Ground-state bootstrap of a loop of three Josephson junctions

Superconducting islands 1 and 2 and the ground, 0, are joined by the junctions 1–0, 1–2 (flux phase π) and 2–0. A junction of the default area, 1, has capacitance C and Josephson energy 15, in units of e²/2C. H = 4nᵀc⁻¹n + V, where c is the capacitance matrix in units of C, nⱼ = −i ∂/∂φⱼ counts Cooper pairs, with no cut-off, and
  V = −15 cos φ₁ − 15 cos φ₂ + 15 cos(φ₁ − φ₂).
Bound the ground energy E₀ on both sides.

Bounds, including derived ones, are rounded outwards (lower ones down, upper ones up). Gaps and growth factors come from the printed numbers, and keep two significant digits.

Here c = [2, −1; −1, 2], so the charging energy is (8n₁² + 8n₁n₂ + 8n₂²)/3. The ground state is invariant under (φ₁, φ₂) → (−φ₁, −φ₂) and (φ₁, φ₂) → (φ₂, φ₁). For an angle θ, write i[H, θ] = 2κm with [θ, m] = i, and V′ = i[m, V]. The stationarity of m sin tθ is the recursion 2κt⟨m cos tθ m⟩ = ⟨V′ sin tθ⟩ − ½κt³⟨cos tθ⟩. For instance, at t = 1:
  θ = φ₁: κ = 8/3, m = n₁ + 0.5n₂, V′ = 15 sin φ₁ + 7.5 sin φ₂ − 7.5 sin(φ₁ − φ₂)
    ⟨m cos θ m⟩ = (90 − 16⟨cos φ₁⟩ − 45⟨cos φ₂⟩ − 90⟨cos 2φ₁⟩ − 45⟨cos(φ₁ + φ₂)⟩ + 45⟨cos(φ₁ − φ₂)⟩ + 45⟨cos(2φ₁ − φ₂)⟩)/64
  θ = φ₁ − φ₂: κ = 8/3, m = 0.5n₁ − 0.5n₂, V′ = 7.5 sin φ₁ − 7.5 sin φ₂ − 15 sin(φ₁ − φ₂)
    ⟨m cos θ m⟩ = (−90 + 45⟨cos φ₁⟩ + 45⟨cos φ₂⟩ − 16⟨cos(φ₁ − φ₂)⟩ − 45⟨cos(2φ₁ − φ₂)⟩ − 45⟨cos(φ₁ − 2φ₂)⟩ + 90⟨cos(2φ₁ − 2φ₂)⟩)/64

For a real periodic F, H is the local energy ε = (H exp F)/exp F plus a positive form in the operators ∂ⱼ − ∂ⱼF. Take
  F = 1.4 cos φ₁ + 1.4 cos φ₂ − 1.4 cos(φ₁ − φ₂)
  ∂₁F = −1.4 sin φ₁ + 1.4 sin(φ₁ − φ₂)
  ∂₂F = −1.4 sin φ₂ − 1.4 sin(φ₁ − φ₂)
  ε = (−588 − 649 cos φ₁ − 649 cos φ₂ + 196 cos 2φ₁ + 196 cos(φ₁ + φ₂) + 649 cos(φ₁ − φ₂) + 196 cos 2φ₂ − 196 cos(2φ₁ − φ₂) − 196 cos(φ₁ − 2φ₂) + 196 cos(2φ₁ − 2φ₂))/75
A sum of squares proves ε ≥ −17, so E₀ ≥ −17. With more harmonics,
  F = 0.88 cos φ₁ + 0.88 cos φ₂ + 0.15 cos(φ₁ + φ₂) − 0.96 cos(φ₁ − φ₂) − 0.12 cos(2φ₁ − φ₂) − 0.12 cos(φ₁ − 2φ₂) − 0.04 cos(2φ₁ − 2φ₂)
  ε = (−26307 − 94156 cos φ₁ − 94156 cos φ₂ + 7744 cos 2φ₁ + 16312 cos(φ₁ + φ₂) + 90356 cos(φ₁ − φ₂) + 7744 cos 2φ₂ − 540 cos 3φ₁ + 3960 cos(2φ₁ + φ₂) − 14404 cos(2φ₁ − φ₂) + 3960 cos(φ₁ + 2φ₂) − 14404 cos(φ₁ − 2φ₂) − 540 cos 3φ₂ − 3168 cos(3φ₁ − φ₂) + 675 cos(2φ₁ + 2φ₂) + 6016 cos(2φ₁ − 2φ₂) − 3168 cos(φ₁ − 3φ₂) + 2752 cos(3φ₁ − 2φ₂) + 2752 cos(2φ₁ − 3φ₂) + 432 cos(4φ₁ − 2φ₂) + 1968 cos(3φ₁ − 3φ₂) + 432 cos(2φ₁ − 4φ₂) + 288 cos(4φ₁ − 3φ₂) + 288 cos(3φ₁ − 4φ₂) + 64 cos(4φ₁ − 4φ₂))/7500
Now ε ≥ −16.43, so E₀ ≥ −16.43.

At level L, an operator O combines products of up to L of V's exponentials, and of up to L − 1 with one nⱼ. Every state has ⟨O†O⟩ ≥ 0, and the ground state is stationary and has ⟨O†[H, O]⟩ ≥ 0 too. The least and greatest ⟨H⟩ that they allow bound E₀, by exactly checked semidefinite duals. The gap is from the lower bound to the best trial energy, relative to the zero-point energy, E₀ − min V ≈ 7.05.

L | operators | lower, from ⟨O†O⟩ alone | lower | upper | gap | seconds
1 | 9 | −17.56 | −17.03 | none | 0.22 | 0.06
2 | 33 | −15.68 | −15.494 | −13.86 | 0.0068 | 0.1
3 | 75 | −15.488 | −15.44601 | −14.83 | 1.8×10⁻⁵ | 0.7

Trial states give E₀ ≤ −14.26 (a product state) and E₀ ≤ −15.44588 (all |nⱼ| ≤ 15). The bootstrap's upper bound can't pass about −15.26, the ground energy with n shifted by (1/3, 1/3), whose commutators are the same. With constraints left out at level 3:

restriction | lower | distance from the best trial energy grows by
only multiples of one term's angle | −15.458 | ×93
⟨O†[H, O]⟩ ≥ 0 only at level 2, stationarity kept | −15.4536 | ×59
no product of three exponentials | −15.4471 | ×9.4
no new operator uses φ₁ or φ₂ | −15.478 | ×250
no new operator uses φ₁ − φ₂ | −15.4550 | ×70

The constraints bound other means too. The last two columns are uncertified.

mean of | certified at level 3, with ⟨H⟩ ≤ the trial energy | an optimum of ⟨O†O⟩ ≥ 0 at level 1 | product state
cos φ₁ | [0.4067, 0.4088] | 0.44 | 0.50
cos(φ₁ − φ₂) | [−0.4098, −0.4058] | −0.44 | −0.20
n₁² | [0.7232, 0.7285] | 0.55 | 0.70
n₁n₂ | [−0.3659, −0.3600] | −0.28 | 0 within 10⁻⁴

O = −sin φ₁ + sin φ₂ − sin(φ₁ − φ₂) has zero mean, ⟨O[H, O]⟩ ≤ 2.979 and ⟨O²⟩ ≥ 4.476, so E₁ − E₀ ≤ 0.666 (diagonalization gives 0.408). With a flux phase of 0 on junction 1–2 instead, level 3 and a trial state put E₀ in [−34.38907, −34.38904], lower by at least 18.9. With a flux phase of π/2 on junction 1–2 instead, level 3 and a trial state put E₀ in [−29.13492, −29.13489], lower by at least 13.6. The harmonic approximation min V + ½Σω, with min V ≈ −22.5 and ω ≈ 7.75, 7.75, gives −14.75, which is provably too high.